Ground-state bootstrap of three planar rotors with antiferromagnetic coupling

The angles φⱼ have period 2π, and nⱼ = −i ∂/∂φⱼ has no cut-off. H = 0.5n₁² + n₂² + n₃² + V, with
  V = −cos 2φ₁ + 2 cos(φ₁ − φ₃) + 2 cos(φ₁ − φ₂) − cos 2φ₂ − cos 2φ₃.
Bound the ground energy E₀ on both sides.

Bounds are rounded outwards (lower ones down, upper ones up). Gaps and growth factors come from the printed numbers.

The ground state is invariant under (φ₁, φ₂, φ₃) → (−φ₁, −φ₂, −φ₃), (φ₁, φ₂, φ₃) → (φ₁ + π, φ₂ + π, φ₃ + π) and (φ₂, φ₃) → (φ₃, φ₂). For an angle θ, write i[H, θ] = 2κm with [θ, m] = i, and V′ = i[m, V]. The stationarity of m sin tθ is the recursion 2κt⟨m cos tθ m⟩ = ⟨V′ sin tθ⟩ − ½κt³⟨cos tθ⟩. For instance, at t = 1:
  θ = 2φ₁: κ = 2, m = 0.5n₁, V′ = sin 2φ₁ − sin(φ₁ − φ₃) − sin(φ₁ − φ₂)
    ⟨m cos θ m⟩ = 0.125 − 0.25⟨cos 2φ₁⟩ − 0.125⟨cos(φ₁ + φ₂)⟩ − 0.125⟨cos(φ₁ + φ₃)⟩ − 0.125⟨cos 4φ₁⟩ + 0.125⟨cos(3φ₁ − φ₃)⟩ + 0.125⟨cos(3φ₁ − φ₂)⟩
  θ = φ₁ − φ₃: κ = 1.5, m = (n₁ − 2n₃)/3, V′ = (2 sin 2φ₁ − 6 sin(φ₁ − φ₃) − 2 sin(φ₁ − φ₂) − 4 sin 2φ₃)/3
    ⟨m cos θ m⟩ = (−12 + 12⟨cos(φ₁ + φ₃)⟩ − 9⟨cos(φ₁ − φ₃)⟩ − 4⟨cos(φ₂ − φ₃)⟩ − 4⟨cos(3φ₁ − φ₃)⟩ + 12⟨cos(2φ₁ − 2φ₃)⟩ + 4⟨cos(2φ₁ − φ₂ − φ₃)⟩ − 8⟨cos(φ₁ − 3φ₃)⟩)/36
  θ = 2φ₂: κ = 4, m = 0.5n₂, V′ = sin(φ₁ − φ₂) + sin 2φ₂
    ⟨m cos θ m⟩ = (1 − ⟨cos(φ₁ + φ₂)⟩ − 4⟨cos 2φ₂⟩ + ⟨cos(φ₁ − 3φ₂)⟩ − ⟨cos 4φ₂⟩)/16

For a real periodic F, H is the local energy ε = (H exp F)/exp F plus a positive form in the operators ∂ⱼ − ∂ⱼF. Take
  F = 0.4 cos 2φ₁ − 0.4 cos(φ₁ − φ₃) − 0.4 cos(φ₁ − φ₂) + 0.2 cos 2φ₂ + 0.2 cos 2φ₃
  ∂₁F = −0.8 sin 2φ₁ + 0.4 sin(φ₁ − φ₃) + 0.4 sin(φ₁ − φ₂)
  ∂₂F = −0.4 sin(φ₁ − φ₂) − 0.4 sin 2φ₂
  ∂₃F = −0.4 sin(φ₁ − φ₃) − 0.4 sin 2φ₃
  ε = −0.56 − 0.2 cos 2φ₁ + 0.32 cos(φ₁ + φ₂) + 0.32 cos(φ₁ + φ₃) + 1.4 cos(φ₁ − φ₃) + 1.4 cos(φ₁ − φ₂) − 0.2 cos 2φ₂ − 0.08 cos(φ₂ − φ₃) − 0.2 cos 2φ₃ + 0.16 cos 4φ₁ − 0.16 cos(3φ₁ − φ₃) − 0.16 cos(3φ₁ − φ₂) + 0.12 cos(2φ₁ − 2φ₃) + 0.08 cos(2φ₁ − φ₂ − φ₃) + 0.12 cos(2φ₁ − 2φ₂) − 0.16 cos(φ₁ − 3φ₃) − 0.16 cos(φ₁ − 3φ₂) + 0.08 cos 4φ₂ + 0.08 cos 4φ₃
A sum of squares proves ε ≥ −3.7, so E₀ ≥ −3.7.

At level L, an operator O combines products of up to L of V's exponentials, and of up to L − 1 with one nⱼ. Every state has ⟨O†O⟩ ≥ 0, and the ground state is stationary and has ⟨O†[H, O]⟩ ≥ 0 too. The least and greatest ⟨H⟩ that they allow bound E₀, by exactly checked semidefinite duals. The gap is from the lower bound to the best trial energy, relative to the energy gained from V, −E₀ ≈ 2.78.

L | operators | lower, from ⟨O†O⟩ alone | lower | upper | gap | seconds
1 | 14 | −3.28 | −3.17 | none | 0.14 | 0.09
2 | 86 | −2.808 | −2.793 | 0.16 | 0.0050 | 5

Trial states give E₀ ≤ −2.68 (a product state) and E₀ ≤ −2.779 (all |nⱼ| ≤ 9). With constraints left out at level 2:

restriction | lower | distance from the best trial energy grows by
no exponential multiplies an nⱼ | −2.847 | ×4.9
only multiples of one term's angle | −2.815 | ×2.6
no product of two exponentials | −2.841 | ×4.4
no new operator uses 2φ₁ | −2.813 | ×2.4
no new operator uses 2φ₂ or 2φ₃ | −2.810 | ×2.2

The constraints bound other means too. The last two columns are uncertified.

mean of | certified at level 2, with ⟨H⟩ ≤ the trial energy | an optimum of ⟨O†O⟩ ≥ 0 at level 1 | product state
cos(φ₁ − φ₂) | [−0.767, −0.746] | −0.76 | −0.73
cos 2φ₁ | [0.592, 0.627] | 0.57 | 0.65
cos 2φ₂ | [0.425, 0.448] | 0.50 | 0.46
n₁² | [1.049, 1.143] | 0.83 | 1.17
n₁n₂ | [−0.183, −0.150] | −0.14 | 0 within 10⁻⁴
n₃² | [0.571, 0.623] | 0.47 | 0.62

Second-order perturbation theory gives −3.167, which is provably too low. The harmonic approximation min V + ½Σω, with min V ≈ −7 and ω ≈ 2.35, 3.46, 3.80, gives −2.195, which is provably too high.